Local energies for a lattice exciton on two tetrahedra that share a corner

The bonds ⟨ij⟩ are 1–2, 1–3, 1–4, 2–3, 2–4, 3–4, 4–5, 4–6, 4–7, 5–6, 5–7, 6–7. An electron hops with amplitude −t and a hole with −t′. They have energy U on the same site and V on bonded sites. Enclose the lowest eigenvalue E₀ for
  (a) t = 3; t′ = 2; U = −2; V = −1
  (b) t = 2; t′ = 3; U = −4; V = −2
  (c) t = 1; t′ = 4; U = −3; V = −1

Bounds are rounded outwards (lower ones down, upper ones up). Percentages come from the rounded numbers as printed.

(a) Let ψ depend on the particles' sites, in the order named. No off-diagonal element is positive, so by Perron–Frobenius some ground state is nonnegative and has every symmetry. Up to the site permutations (1 5 2 6 3 7) and (1 2), the amplitudes (with their weights) are ψ₁ on [1,1] (6), ψ₂ on [1,2] (12), ψ₃ on [1,4] (6), ψ₄ on [1,5] (18), ψ₅ on [4,1] (6), ψ₆ on [4,4] (1). The weight w counts the configurations that share an amplitude. H is symmetric for the squared norm Σ wψ², and ⟨H⟩ = Σ wψ(Hψ)/Σ wψ². On the amplitudes, H acts as
  (Hψ)₁ = −2ψ₁ − 10ψ₂ − 2ψ₃ − 3ψ₅
  (Hψ)₂ = −5ψ₁ − 6ψ₂ − 2ψ₃ − 3ψ₅
  (Hψ)₃ = −2ψ₁ − 4ψ₂ − 7ψ₃ − 6ψ₄ − 3ψ₆
  (Hψ)₄ = −2ψ₃ − 10ψ₄ − 3ψ₅
  (Hψ)₅ = −3ψ₁ − 6ψ₂ − 9ψ₄ − 5ψ₅ − 2ψ₆
  (Hψ)₆ = −18ψ₃ − 12ψ₅ − 2ψ₆
The row sums are −17, −16, −22, −15, −25, −32, so E₀ ≥ −32 (Gershgorin).

For any positive ψ, the lowest level is a weighted average of the entry-by-entry ratios Hψ/ψ, as the overlap of ψ with that nonnegative ground state shows. So the least ratio is a lower bound (Barta), while ⟨H⟩ is an upper bound. ψ = (2, 2, 3, 2, 3, 5) gives Hψ = (−39, −37, −60, −35, −61, −100), with ratios of about −19.5, −18.5, −20, −17.5, −20.33, −20. The least gives E₀ ≥ −61/3 ≥ −20.3334, and ⟨H⟩ = (−468 − 888 − 1080 − 1260 − 1098 − 500)/(24 + 48 + 54 + 72 + 54 + 25) = −5294/277 ≤ −19.1119.

ψ = (8, 7, 11, 6, 11, 19) gives Hψ = (−141, −137, −214, −115, −213, −368), with ratios of about −17.625, −19.57, −19.45, −19.17, −19.36, −19.37. The least gives E₀ ≥ −137/7 ≥ −19.5715, and ⟨H⟩ = (−6768 − 11508 − 14124 − 12420 − 14058 − 6992)/(384 + 588 + 726 + 648 + 726 + 361) ≤ −19.1872.

ψ = (25, 24, 39, 21, 38, 67) gives Hψ = (−482, −461, −746, −402, −732, −1292), with ratios of about −19.28, −19.21, −19.13, −19.14, −19.26, −19.28. The least gives E₀ ≥ −1292/67 ≥ −19.2836, and ⟨H⟩ = (−72300 − 132768 − 174564 − 151956 − 166896 − 86564)/(3750 + 6912 + 9126 + 7938 + 8664 + 4489) ≤ −19.2041.

Hence −19.2836 ≤ E₀ ≤ −19.2041, a gap of 0.46% of the trial energy's depth below the best unsymmetrized configuration (at −2). Numerically (uncertified) E₀ ≈ −19.2045, so the lower bound has over 99% of the slack.

(b) Now
  (Hψ)₁ = −4ψ₁ − 10ψ₂ − 3ψ₃ − 2ψ₅
  (Hψ)₂ = −5ψ₁ − 7ψ₂ − 3ψ₃ − 2ψ₅
  (Hψ)₃ = −3ψ₁ − 6ψ₂ − 6ψ₃ − 9ψ₄ − 2ψ₆
  (Hψ)₄ = −3ψ₃ − 10ψ₄ − 2ψ₅
  (Hψ)₅ = −2ψ₁ − 4ψ₂ − 6ψ₄ − 8ψ₅ − 3ψ₆
  (Hψ)₆ = −12ψ₃ − 18ψ₅ − 4ψ₆
The row sums are −19, −17, −26, −15, −23, −34, so E₀ ≥ −34.

ψ = (2, 2, 3, 2, 3, 5) gives Hψ = (−43, −39, −64, −35, −63, −110), with ratios of about −21.5, −19.5, −21.33, −17.5, −21, −22. The least gives E₀ ≥ −22, and ⟨H⟩ = (−516 − 936 − 1152 − 1260 − 1134 − 550)/(24 + 48 + 54 + 72 + 54 + 25) = −5548/277 ≤ −20.0288.

ψ = (8, 7, 11, 6, 11, 20) gives Hψ = (−157, −144, −226, −115, −228, −410), with ratios of about −19.625, −20.57, −20.55, −19.17, −20.73, −20.5. The least gives E₀ ≥ −228/11 ≥ −20.7273, and ⟨H⟩ = (−7536 − 12096 − 14916 − 12420 − 15048 − 8200)/(384 + 588 + 726 + 648 + 726 + 400) = −8777/434 ≤ −20.2235.

ψ = (24, 22, 34, 17, 35, 64) gives Hψ = (−488, −446, −689, −342, −710, −1294), with ratios of about −20.33, −20.27, −20.26, −20.12, −20.29, −20.22. The least gives E₀ ≥ −61/3 ≥ −20.3334, and ⟨H⟩ = (−70272 − 117744 − 140556 − 104652 − 149100 − 82816)/(3456 + 5808 + 6936 + 5202 + 7350 + 4096) ≤ −20.2490.

Hence −20.3334 ≤ E₀ ≤ −20.2490, a gap of 0.52% of the trial energy's depth below the best unsymmetrized configuration (at −4). Numerically E₀ ≈ −20.2494, so the lower bound has over 99% of the slack.

(c) Now
  (Hψ)₁ = −3ψ₁ − 10ψ₂ − 4ψ₃ − ψ₅
  (Hψ)₂ = −5ψ₁ − 6ψ₂ − 4ψ₃ − ψ₅
  (Hψ)₃ = −4ψ₁ − 8ψ₂ − 3ψ₃ − 12ψ₄ − ψ₆
  (Hψ)₄ = −4ψ₃ − 10ψ₄ − ψ₅
  (Hψ)₅ = −ψ₁ − 2ψ₂ − 3ψ₄ − 9ψ₅ − 4ψ₆
  (Hψ)₆ = −6ψ₃ − 24ψ₅ − 3ψ₆
The row sums are −18, −16, −28, −15, −19, −33, so E₀ ≥ −33.

ψ = (2, 2, 3, 2, 3, 5) gives Hψ = (−41, −37, −62, −35, −59, −105), with ratios of about −20.5, −18.5, −20.67, −17.5, −19.67, −21. The least gives E₀ ≥ −21, and ⟨H⟩ = (−492 − 888 − 1116 − 1260 − 1062 − 525)/(24 + 48 + 54 + 72 + 54 + 25) = −5343/277 ≤ −19.2888.

ψ = (7, 6, 9, 5, 9, 16) gives Hψ = (−126, −116, −179, −95, −179, −318), with ratios of about −18, −19.33, −19.89, −19, −19.89, −19.875. The least gives E₀ ≥ −179/9 ≥ −19.8889, and ⟨H⟩ = (−5292 − 8352 − 9666 − 8550 − 9666 − 5088)/(294 + 432 + 486 + 450 + 486 + 256) ≤ −19.3901.

ψ = (26, 24, 37, 20, 41, 74) gives Hψ = (−507, −463, −721, −389, −799, −1428), with ratios of about −19.5, −19.29, −19.49, −19.45, −19.49, −19.30. The least gives E₀ ≥ −39/2 = −19.5, and ⟨H⟩ = (−79092 − 133344 − 160062 − 140040 − 196554 − 105672)/(4056 + 6912 + 8214 + 7200 + 10086 + 5476) ≤ −19.4250.

Hence −19.5 ≤ E₀ ≤ −19.4250, a gap of 0.46% of the trial energy's depth below the best unsymmetrized configuration (at −3). Numerically E₀ ≈ −19.4254, so the lower bound has over 99% of the slack.